Freezing one spin at a time: a lower bound for an 11-site piece of the triangular lattice in the Hubbard model

The sites, with one orbital each, lie on a triangular grid:

 1   2   3   4
   5   6   7
 8   9  10  11

The 20 nearest-neighbour bonds are 1–2–3–4, 5–6–7, 8–9–10–11, 1–5, 2–5, 2–6, 3–6, 3–7, 4–7, 5–8, 5–9, 6–9, 6–10, 7–10 and 7–11. The Hamiltonian is H = −t Σ hᵢⱼ + U Σ nᵢ↑nᵢ↓, where hᵢⱼ = Σσ (c†ᵢσ cⱼσ + h.c.) hops along a bond. Here t = −1 and U = 1, so energies are in units of |t|.

We bound E₀, the lowest energy of this finite lattice model with 10 electrons, from below using only 11×11 matrices.

Bounds are rounded outwards (lower ones down, upper ones up), unless marked “about”. Gaps and percentages come from the printed numbers.

The one-electron levels are −2.173, −2, −1.618, −1.303, −1.139, −0.618, 0.196, 0.618, 1.618, 2.303 and 4.116, so 10 free electrons close a shell below a gap of 0.521. Minimizing the one-body part and the interaction separately gives about −16.47. From above, the best determinant found gives −14.0527 and a Lanczos vector of spin 0 over 213,444 determinants gives E₀ ≤ −14.1965, a correlation energy of 0.1438.

Every multiplet has a state with five electrons of each spin. Write H = H↑ + H↓, where H↑ has the up spins' one-body terms and half of the interaction. The down electrons don't move in H↑ (a Falicov–Kimball model), so its minimum is found by freezing them on five sites, raising those by 0.5, and filling the lowest five levels. H↓ has the same minimum. There are 462 patterns, in 126 symmetry classes, and all were bounded in interval arithmetic in <0.01 s. These are the lowest eight and the highest two. A bond is cut if just one of its ends holds a frozen electron.

frozen on | equivalent patterns | bonds cut | moving electrons there | energy ≥
{1, 2, 4, 8, 11} | 4 | 10 | 1.43 | −7.4498
{1, 4, 6, 8, 11} | 1 | 14 | 1.47 | −7.4373
{1, 4, 5, 8, 11} | 2 | 9 | 1.63 | −7.3722
{1, 3, 4, 8, 9} | 4 | 10 | 1.56 | −7.3677
{1, 2, 4, 8, 9} | 4 | 10 | 1.57 | −7.3645
{1, 4, 8, 9, 10} | 4 | 10 | 1.58 | −7.3619
{1, 4, 6, 8, 9} | 4 | 12 | 1.57 | −7.3618
{1, 3, 4, 8, 10} | 4 | 12 | 1.63 | −7.3472
{3, 5, 6, 7, 9} | 2 | 12 | 2.47 | −6.9169
{2, 5, 6, 7, 9} | 2 | 12 | 2.50 | −6.9118

With {1, 2, 4, 8, 11} frozen, the filled levels are −2.067, −1.935, −1.413, −1.069 and −0.965, and the next is −0.227. Before rounding, the filled levels add up to the table's first energy, so E₀ ≥ 2×(−7.4498) = −14.8996. That closes 69% of the distance from −16.47 to the upper bound and leaves 489% of the correlation energy.

Nothing yet makes the frozen and the moving electrons share one density, as the two spins do at Sᶻ = 0 in any multiplet. Adding Σ wᵢ(nᵢ↑ − nᵢ↓) to H↑ and subtracting it from H↓ leaves H unchanged, and keeps the halves mirror images. A moving electron now pays wᵢ and a frozen one −wᵢ. The table gives mean densities per spin and site for the pattern above, each rounded on its own, and tuned values of w, with w₁ = 0.

equivalent sites | frozen | moving | trial state | w
1, 4, 8, 11 | 1 | 0.25 | 0.33 | 0
2, 3, 9, 10 | 1/4 | 0.53 | 0.50 | 0.11
5, 7 | 0 | 0.67 | 0.58 | 0.15
6 | 0 | 0.56 | 0.52 | 0.12

lowest patterns now | bonds cut | filled levels' sum ≥ | Σw over the pattern | energy ≥
{3, 4, 6, 8, 9} | 10 | −6.8022 | 0.34 | −7.1422
{3, 4, 5, 8, 9} | 9 | −6.7689 | 0.37 | −7.1389
{2, 3, 5, 6, 7} | 10 | −6.4978 | 0.64 | −7.1378
{2, 3, 5, 6, 8} | 9 | −6.6450 | 0.49 | −7.1350
{3, 4, 5, 6, 8} | 11 | −6.7548 | 0.38 | −7.1348
{2, 3, 7, 8, 9} | 13 | −6.6545 | 0.48 | −7.1345

So E₀ ≥ 2×(−7.1422) = −14.2844, and the gap shrinks by 87%, to 61% of the correlation energy. For other U and electron numbers N the same steps give:

U | N | a lowest pattern at w = 0 | bonds cut | E₀ ≥ | with tuned w | E₀ ≤ (determinant)
−4 | 10 | {2, 5, 6, 7, 9} | 12 | −29.722 | −29.185 | −27.345
0.5 | 10 | {1, 2, 4, 8, 11} | 10 | −15.649 | −15.315 | −15.252
2 | 10 | {1, 2, 4, 8, 11} | 10 | −13.593 | −12.638 | −11.695
4 | 10 | {1, 2, 4, 8, 11} | 10 | −11.658 | −10.435 | −8.015
8 | 10 | {1, 2, 4, 8, 11} | 10 | −9.597 | −8.405 | −5.510
16 | 10 | {1, 2, 4, 8, 11} | 10 | −8.125 | −6.999 | −4.570
1 | 4 | {1, 8} | 4 | −8.256 | −7.991 | −7.863
1 | 6 | {1, 4, 8} | 6 | −11.272 | −10.867 | −10.642
1 | 8 | {1, 4, 8, 11} | 8 | −13.384 | −12.987 | −12.701
1 | 12 | {1, 2, 4, 6, 8, 11} | 14 | −14.832 | −14.622 | −14.402
1 | 14 | {2, 3, 4, 5, 8, 9, 10} | 11 | −13.179 | −13.065 | −12.831
1 | 16 | {1, 2, 3, 5, 6, 7, 9, 10} | 6 | −10.585 | −10.309 | −10.206